Free energy of the Potts lattice gas on the square lattice

The infinite square lattice has a site at each integer (x,y). Bonds join sites that differ by (1,0) or (0,1). Each site is empty (0, with n = 0) or holds a particle a, b or c (n = 1). sᵢⱼ is 1 for two particles of the same species and otherwise 0. The Boltzmann weight has a factor (1/6)^sᵢⱼ for each bond and (1/2)^nᵢ for each site. Z sums these weights on a box of N sites with free boundaries. Bound p = lim (ln Z)/N, which is −βf per site.

Bounds are rounded outwards (lower ones down, upper ones up). Gaps and percentages come from the printed numbers, unless stated otherwise.

Give the states 0, a, b, c independent probabilities (5/8, 1/8, 1/8, 1/8) on every site. By Gibbs–Bogoliubov, p is at least any state's entropy plus its mean log weight, here 1.07354 + (3/32) ln(1/6) + (3/8) ln(1/2), so p ≥ 0.6456.

Order the sites by y, then x, and write the weight as a product of one factor W per site, which depends on that site and on a few earlier ones, its shield. Summing over the last site turns its W into a number R(shield), and so on backwards, so each site multiplies Z by between min R and max R. Moving a positive factor from some sites in one W to their translates in another leaves p unchanged, and can make R more even. Site 0 is the origin, and its shield is the first k of 1, 2, … = (−1,0), (0,−1), (1,−1), (2,−1), (3,−1), (−2,0), (4,−1). Shield states are listed up to permuting the species.

With nothing moved, only the sites that interact with site 0 matter.
W = (1/6)^(s₀₁ + s₀₂) · (1/2)^n₀, so R(00) = 1 + 3×1/2 = 5/2, R(0a) = R(a0) = 1 + 1/12 + 2×1/2 = 25/12, R(aa) = 1 + 1/72 + 2×1/2 = 145/72, R(ab) = 1 + 2×1/12 + 1/2 = 5/3.
Hence 5/3 ≤ e^p ≤ 5/2, and 0.510 ≤ p ≤ 0.917.

At k = 2, move factors from 1 to 0 and 2 to 0.
W = (1/6)^(s₀₁ + s₀₂) · (1/2)^n₀ · (11/13)^(2n₀ − n₁ − n₂), so R(00) = 1 + 3×0.358 = 2.074, R(0a) = R(a0) = 1.18182 + 0.07051 + 2×0.42308 ≈ 2.098, R(aa) = 1.397 + 0.014 + 2×0.500 = 2.411, R(ab) = 1.397 + 2×0.083 + 0.500 = 2.063.
Hence, rounding outwards, 2.063 ≤ e^p ≤ 2.411, and 0.724 ≤ p ≤ 0.881.

At k = 3, move factors from 1 to 0; 2 to 0 and 1,2 to 0,3.
W = (1/6)^(s₀₁ + s₀₂) · (1/2)^n₀ · (23/27)^(2n₀ − n₁ − n₂) · (46/47)^(n₀n₃ − n₁n₂) · (29/25)^(s₀₃ − s₁₂), so R(000) = 2.088, R(00a) = 2.122, R(0a0) = R(a00) = 2.097, R(0aa) = R(a0a) = 2.088, R(0ab) = R(a0b) = 2.144, R(aa0) = 2.107, R(aaa) = 2.090, R(aab) = 1.214 + 0.012 + 0.500 + 0.431 = 2.157, R(ab0) = 2.089, R(aba) = R(abb) = 1.408 + 0.097 + 0.083 + 0.500 = 2.088, R(abc) = 2.155.
Hence, rounding outwards, 2.088 ≤ e^p ≤ 2.157, and 0.736 ≤ p ≤ 0.769.

Next, arbitrary moved factors are optimized for each side separately, the lower one by a local search. The upper bound is then the Markov entropy decomposition, which replaces the entropy per site by that of a site given its shield. Gaps are relative to Δ = p − 0.1945, the gain over uniformly random states, which is 0.552 at the midpoint of the best bounds.
k | shield states | p ≥ | p ≤ | gap/Δ | time
2 | 5 | 0.727 | 0.803 | 14% | 0.1 s
3 | 15 | 0.737 | 0.751 | 2.5% | 0.2 s
4 | 51 | 0.7455 | 0.7483 | 0.51% | 0.2 s
5 | 187 | 0.7457 | 0.7481 | 0.43% | 0.3 s
6 | 715 | 0.74640 | 0.74686 | 0.083% | 0.7 s
7 | 2,795 | 0.74644 | 0.74681 | 0.067% | 4 s

Adding (1,−1) at k = 3 divides the gap by 5.4, while adding (3,−1) at k = 5 removes 14% of it. The Bethe approximation, 0.7453, lies 0.21% of Δ below the best lower bound. At k = 5, the upper bound is 0.917 with nothing moved, 0.8028 with one-site factors, 0.7489 with pairs and 0.7481 with triples, as with all factors. Leaving one site that doesn't interact with site 0 out of the k = 5 shield raises the unrounded upper bound by these shares of Δ: (1,−1) 9.9%, (2,−1) 0.40%, (3,−1) 0.027%.

The local distribution that attains the k = 7 upper bound has, uncertified, ⟨sᵢⱼ⟩ = 0.014 and ⟨nᵢ⟩ = 0.458, against 0.047 and 0.375 in the product state. With the weight (1/2)^(nᵢ) changed to w^(nᵢ), w = 10/21 gives p ≤ 0.72471 and w = 21/40 gives p ≤ 0.76936. As p is convex in ln w, with slope ⟨nᵢ⟩, chords to p ≥ 0.74644 prove 0.445 ≤ ⟨nᵢ⟩ ≤ 0.470, averaged over sites.